Casimir bounds for a Heisenberg magnet in a field on a star with four arms

Site i has spin sᵢ and spin vector Sᵢ (ħ = 1). Enclose the lowest eigenvalue E₀ of
  (a) H = S₁·S₂ + S₁·S₃ + S₁·S₄ + S₁·S₅ − 3Σᵢ Sᵢᶻ, with all spins 1
  (b) H = S₁·S₂ + S₁·S₃ + S₁·S₄ + S₁·S₅ − Σᵢ Sᵢᶻ, with spin 1/2 on site 1; 1 on sites 2, 3, 4 and 5
  (c) H = S₁·S₂ + S₁·S₃ + S₁·S₄ + S₁·S₅ − Σᵢ Sᵢᶻ, with spin 5/2 on site 1; 1/2 on sites 2, 3, 4 and 5

(a) Giving each term its own lowest eigenvalue, E₀ ≥ −23. Larger blocks can do better, and the addition of angular momenta solves some of them.

If the spins of two groups of sites add up to p ≥ q, the scalar product of their spin vectors is at least −q(p + 1). Two groups of sites whose spins add up to p and q have, at total spin S, a scalar product of at least [S(S+1) − p(p+1) − q(q+1)]/2. When a block's field μ equals one of its allowed values of S, S(S+1)/2 − μS is least there. Allowing single bonds to take shares of the field, write H as the sum of the left sides in
  2(−S₂ᶻ) ≥ −2
  3(−S₃ᶻ) ≥ −3
  2(−S₄ᶻ) ≥ −2
  2(−S₅ᶻ) ≥ −2
  S₁·S₂ − (S₁ + S₂)ᶻ ≥ (2 − 2·2)/2 − 1 = −2
  S₁·S₃ ≥ −1·2 = −2
  S₁·S₄ − (S₁ + S₄)ᶻ ≥ −2
  S₁·S₅ − (S₁ + S₅)ᶻ ≥ −2
The shared terms add up: −2 − 1 = −3 for S₂ᶻ, S₄ᶻ, S₅ᶻ; −1 − 1 − 1 = −3 for S₁ᶻ. So E₀ ≥ −17.

Allowing stars (a site with some of its neighbours), write H as the sum of the left sides in
  (1/4)S₁·(S₂ + S₃ + S₄ + S₅) ≥ −(1/4)·1·5 = −5/4
  (3/4)[S₁·(S₂ + S₃ + S₄ + S₅) − 4(S₁ + S₂ + S₃ + S₄ + S₅)ᶻ] ≥ (3/4)[(20 − 2 − 20)/2 − 16] = −51/4
Here 1/4 + 3/4 = 1 for S₁·S₂, S₁·S₃, S₁·S₄, S₁·S₅; −(3/4)·4 = −3 for S₁ᶻ, S₂ᶻ, S₃ᶻ, S₄ᶻ, S₅ᶻ. So E₀ ≥ −14.

For an upper bound, take the state with
  S₂ + S₃ + S₄ + S₅ (spin 4) and S₁ coupled to spin 3 up, with scalar product −5 and ⟨S₁ᶻ⟩ = −3/4, ⟨S₂ᶻ⟩ = ⟨S₃ᶻ⟩ = ⟨S₄ᶻ⟩ = ⟨S₅ᶻ⟩ = 15/16
In a group of sites at its largest spin p, Sᵢ acts as sᵢ/p times the group's spin, and an inner bond gives sᵢsⱼ. The moments follow from a rule: if spins p and q are coupled to total spin S with Sᶻ = S, the first has the mean z component [S(S+1) + p(p+1) − q(q+1)]/(2S + 2). This gives ⟨H⟩ = −5/4 − 5/4 − 5/4 − 5/4 − 3·3 = −14. The bounds meet, so E₀ = −14.

(b) Term by term, E₀ ≥ −17/2.

Allowing single bonds to take shares of the field, write H as the sum of the left sides in
  −S₃ᶻ ≥ −1
  −S₄ᶻ ≥ −1
  −S₅ᶻ ≥ −1
  (1/3)S₁·S₂ ≥ −(1/3)·(1/2)·2 = −1/3
  (2/3)[S₁·S₂ − (3/2)(S₁ + S₂)ᶻ] ≥ (2/3)[(15/4 − 3/4 − 2)/2 − 9/4] = −7/6
  S₁·S₃ ≥ −(1/2)·2 = −1
  S₁·S₄ ≥ −1
  S₁·S₅ ≥ −1
Here 1/3 + 2/3 = 1 for S₁·S₂; −(2/3)·(3/2) = −1 for S₁ᶻ, S₂ᶻ. So E₀ ≥ −15/2 = −7.5.

Allowing stars, write H as the sum of the left sides in
  (7/9)S₁·(S₂ + S₃ + S₄ + S₅) ≥ −(7/9)·(1/2)·5 = −35/18
  (2/9)[S₁·(S₂ + S₃ + S₄ + S₅) − (9/2)(S₁ + S₂ + S₃ + S₄ + S₅)ᶻ] ≥ (2/9)[(99/4 − 3/4 − 20)/2 − 81/4] = −73/18
Here 7/9 + 2/9 = 1 for S₁·S₂, S₁·S₃, S₁·S₄, S₁·S₅; −(2/9)·(9/2) = −1 for S₁ᶻ, S₂ᶻ, S₃ᶻ, S₄ᶻ, S₅ᶻ. So E₀ ≥ −6.

For an upper bound, take the state with
  S₂ + S₃ + S₄ + S₅ (spin 4) and S₁ coupled to spin 7/2 up, with scalar product −5/2 and ⟨S₁ᶻ⟩ = −7/18, ⟨S₂ᶻ⟩ = ⟨S₃ᶻ⟩ = ⟨S₄ᶻ⟩ = ⟨S₅ᶻ⟩ = 35/36
This gives ⟨H⟩ = −5/8 − 5/8 − 5/8 − 5/8 − 7/2 = −6. The bounds meet, so E₀ = −6.

(c) Term by term, E₀ ≥ −23/2.

Allowing single bonds to take shares of the field, write H as the sum of the left sides in
  −S₂ᶻ ≥ −1/2
  −S₄ᶻ ≥ −1/2
  −S₅ᶻ ≥ −1/2
  S₁·S₂ ≥ −(1/2)·(7/2) = −7/4
  (2/3)S₁·S₃ ≥ −(2/3)·(1/2)·(7/2) = −7/6
  (1/3)[S₁·S₃ − 3(S₁ + S₃)ᶻ] ≥ (1/3)[(12 − 35/4 − 3/4)/2 − 9] = −31/12
  S₁·S₄ ≥ −7/4
  S₁·S₅ ≥ −7/4
Here 2/3 + 1/3 = 1 for S₁·S₃; −(1/3)·3 = −1 for S₁ᶻ, S₃ᶻ. So E₀ ≥ −21/2 = −10.5.

Allowing stars, write H as the sum of the left sides in
  (1/3)S₁·(S₂ + S₃ + S₄ + S₅) ≥ −(1/3)·2·(7/2) = −7/3
  (2/3)[S₁·(S₂ + S₃ + S₄ + S₅) − (3/2)(S₁ + S₂ + S₃ + S₄ + S₅)ᶻ] ≥ (2/3)[(15/4 − 35/4 − 6)/2 − 9/4] = −31/6
Here 1/3 + 2/3 = 1 for S₁·S₂, S₁·S₃, S₁·S₄, S₁·S₅; −(2/3)·(3/2) = −1 for S₁ᶻ, S₂ᶻ, S₃ᶻ, S₄ᶻ, S₅ᶻ. So E₀ ≥ −15/2 = −7.5.

For an upper bound, take the state with
  S₂ + S₃ + S₄ + S₅ (spin 2) and S₁ coupled to spin 1/2 up, with scalar product −7 and ⟨S₁ᶻ⟩ = 7/6, ⟨S₂ᶻ⟩ = ⟨S₃ᶻ⟩ = ⟨S₄ᶻ⟩ = ⟨S₅ᶻ⟩ = −1/6
This gives ⟨H⟩ = −7/4 − 7/4 − 7/4 − 7/4 − 1/2 = −15/2 = −7.5. The bounds meet, so E₀ = −15/2 = −7.5.